Bounds on the magnetization of the Hubbard model on a two-dimensional net with four-rings, hexagons and four sites per cell at n = 1

Spin-½ electrons move on an infinite two-dimensional lattice with sites A, B, C and D in each cell. Each cell's bonds, with the far end's cell offset in brackets, are of four types:
  α: A–D, D–A(0,1)
  β: B–C, B–C(0,1)
  γ: C–D, C–D(0,1)
  δ: B–D(1,0)
Coordination numbers are 2 for A, 3 for B, 4 for C, and 5 for D.

  H = −Σ_bonds t T_ij + Σ_sites (U/2) q_i²,

with T_ij = Σ_σ (c†_iσ c_jσ + h.c.) and q_i = n_i − 1. Here t = 1 and U = 5. There is n = 1 electron per site. Let m be twice the total Sᶻ per site, and e(m) the lowest energy per site at that m. How large can m be in a ground state, with and without a field term −b m?

Bounds are rounded outwards (lower ones down, upper ones up), and the lines' intercepts down. Percentages come from the printed numbers, and the percentage of saturation is rounded up.

Lower bounds come from Anderson's argument. In a symmetry-averaged state equivalent terms have equal means, so one cell of H − 2bSᶻ has the same mean as any cluster operator h with the same total coefficient for each type of term. That mean is at least the lowest level of h over all particle numbers, or the sum of these if several clusters share h. The coefficients are optimized on the sites B00 C00 D01 D10 (I) and C00 D00 A01 D01 (II), and then on B01 B10 C10 D10 A11 C11 D11, there with T_ij and S_i·S_j allowed on further pairs (S_i the spin at i), in 3 s a point. Sites are named by position, so B10 is site B of cell (1,0). Upper bounds are from strips in matrix-product states of bond dimension up to 64. The gap between the two is given relative to the energy 0.601 that the lowest trial state gains over uncorrelated sites, filled at random so as to minimize just the on-site terms. These have energy 0.

At m = 1/4, with sites numbered from 1 as listed, the coefficients on four sites, at b = 0.46, round to
  h on I = −2 T_12 − 0.85 T_23 − T_14 + 2.5 q_1² + 2.32 q_2² + 0.22 q_3² + 0.59 q_4² − 0.92 Sᶻ_1 − 1.22 Sᶻ_2 − 0.39 Sᶻ_3 − 0.28 Sᶻ_4.
  h on II = −2(T_23 + T_34)/2 − 1.15(T_12 + T_14)/2 + 2.5 q_3² + 0.18 q_1² + 1.69(q_2² + q_4²)/2 − 0.92 Sᶻ_3 + 0.3 Sᶻ_1 − 0.25(Sᶻ_2 + Sᶻ_4)/2.
With 0, 1, 2, … electrons the lowest levels are about 5.63, 0.49, −2.10, −3.03, −3.235, −3.03, −2.10, 0.49, 5.63 on I; 4.37, 0.65, −1.20, −1.77, −2.114, −1.77, −1.20, 0.65, 4.37 on II. The proved minima give e ≥ [−3.2352 − 2.1141 + 0.46]/4 ≥ −1.223. A separate certificate, not shown, has less rounded coefficients, and its own minima over all particle numbers give −1.222.

At m = 3/4, the coefficients on four sites, at b = 2.18, round to
  h on I = −2 T_12 − 1.39 T_23 − T_14 + 2.5 q_1² + 2.33 q_2² + 1.1 q_3² − 0.01 q_4² − 4.36 Sᶻ_1 − 3.63 Sᶻ_2 − 1.53 Sᶻ_3 − 0.96 Sᶻ_4.
  h on II = −2(T_23 + T_34)/2 − 0.61(T_12 + T_14)/2 + 2.5 q_3² + 0.17 q_1² + 1.41(q_2² + q_4²)/2 − 4.36 Sᶻ_3 − 0.73 Sᶻ_1 − 1.87(Sᶻ_2 + Sᶻ_4)/2.
The levels are about 5.92, −0.78, −4.04, −5.09, −5.242, −5.09, −4.04, −0.78, 5.92 on I; 4.08, −1.10, −2.28, −3.29, −3.485, −3.29, −2.28, −1.10, 4.08 on II. The proved minima give e ≥ [−5.2425 − 3.4850 + 2.18 × 3]/4 ≥ −0.547.

The table's other lower bounds, including all those on 7 sites, come from separate certificates that are not shown. Unless stated otherwise, what follows uses the better lower bound in each row. Full polarization is m = 1. Each certificate holds at every m, as a line of slope b below e(m).
m | lower bound, 4 sites | lower bound, 7 sites | upper bound | gap | the better bound's line
0 | −1.284 | −1.007 | −0.601 | 68% | −1.007 + 0.001m
1/4 | −1.222 | −0.959 | −0.565 | 66% | −1.086 + 0.508m
1/2 | −1.033 | −0.758 | −0.476 | 47% | −1.23 + 0.943m
3/4 | −0.547 | −0.488 | −0.310 | 30% | −1.952 + 1.951m
The fully polarized state is a single product state, with e(1) = 0 exactly.

Without a field, no line may lie above a trial energy at the ground state's m. Here the state with m = 0 reaches −0.601, so m ≤ (−0.601 + 1.230)/0.943 ≤ 0.67. That is 67% of saturation at most. The lattice is bipartite with equal sublattices and half filled, so by Lieb's theorem finite periodic samples of even length have singlet ground states. By convexity and spin reversal e(0) is the minimum, so full polarization costs at least 0.000 + 0.601 = 0.601 and at most 0.000 + 1.007 = 1.007 per site. To beat the state with m = 3/4, saturation needs b ≥ (0.000 + 0.310)/0.25 ≥ 1.240.

In a field, m minimizes e − bm. A line a + sm and a trial value Φ of e − bm then require a + (s − b)m ≤ Φ.
  At b = 0.4 the state with m = 1/2 reaches −0.676, so m ≤ (−0.676 + 1.952)/(1.951 − 0.4) ≤ 0.83.
  At b = 0.8 the state with m = 3/4 reaches −0.910, so m ≤ (−0.910 + 1.952)/(1.951 − 0.8) ≤ 0.91.
  At b = 1.2 the state with m = 3/4 reaches −1.210, so m ≥ (−1.210 + 1.086)/(0.508 − 1.2) ≥ 0.17 and m ≤ (−1.210 + 1.952)/(1.951 − 1.2) ≤ 0.99.
  At b = 1.6 the state with m = 1 reaches −1.600, so m ≥ (−1.600 + 1.230)/(0.943 − 1.6) ≥ 0.56.

Convexity also brackets the field that holds a given m between chords (lower limits under 0.01 are left out):
  m = 1/4: b ≤ (0.000 + 0.959)/0.75 ≤ 1.28
  m = 1/2: b ≤ (0.000 + 0.758)/0.5 ≤ 1.52
  m = 3/4: b ≥ (−0.488 + 0.565)/0.5 ≥ 0.15 and b ≤ (0.000 + 0.488)/0.25 ≤ 1.96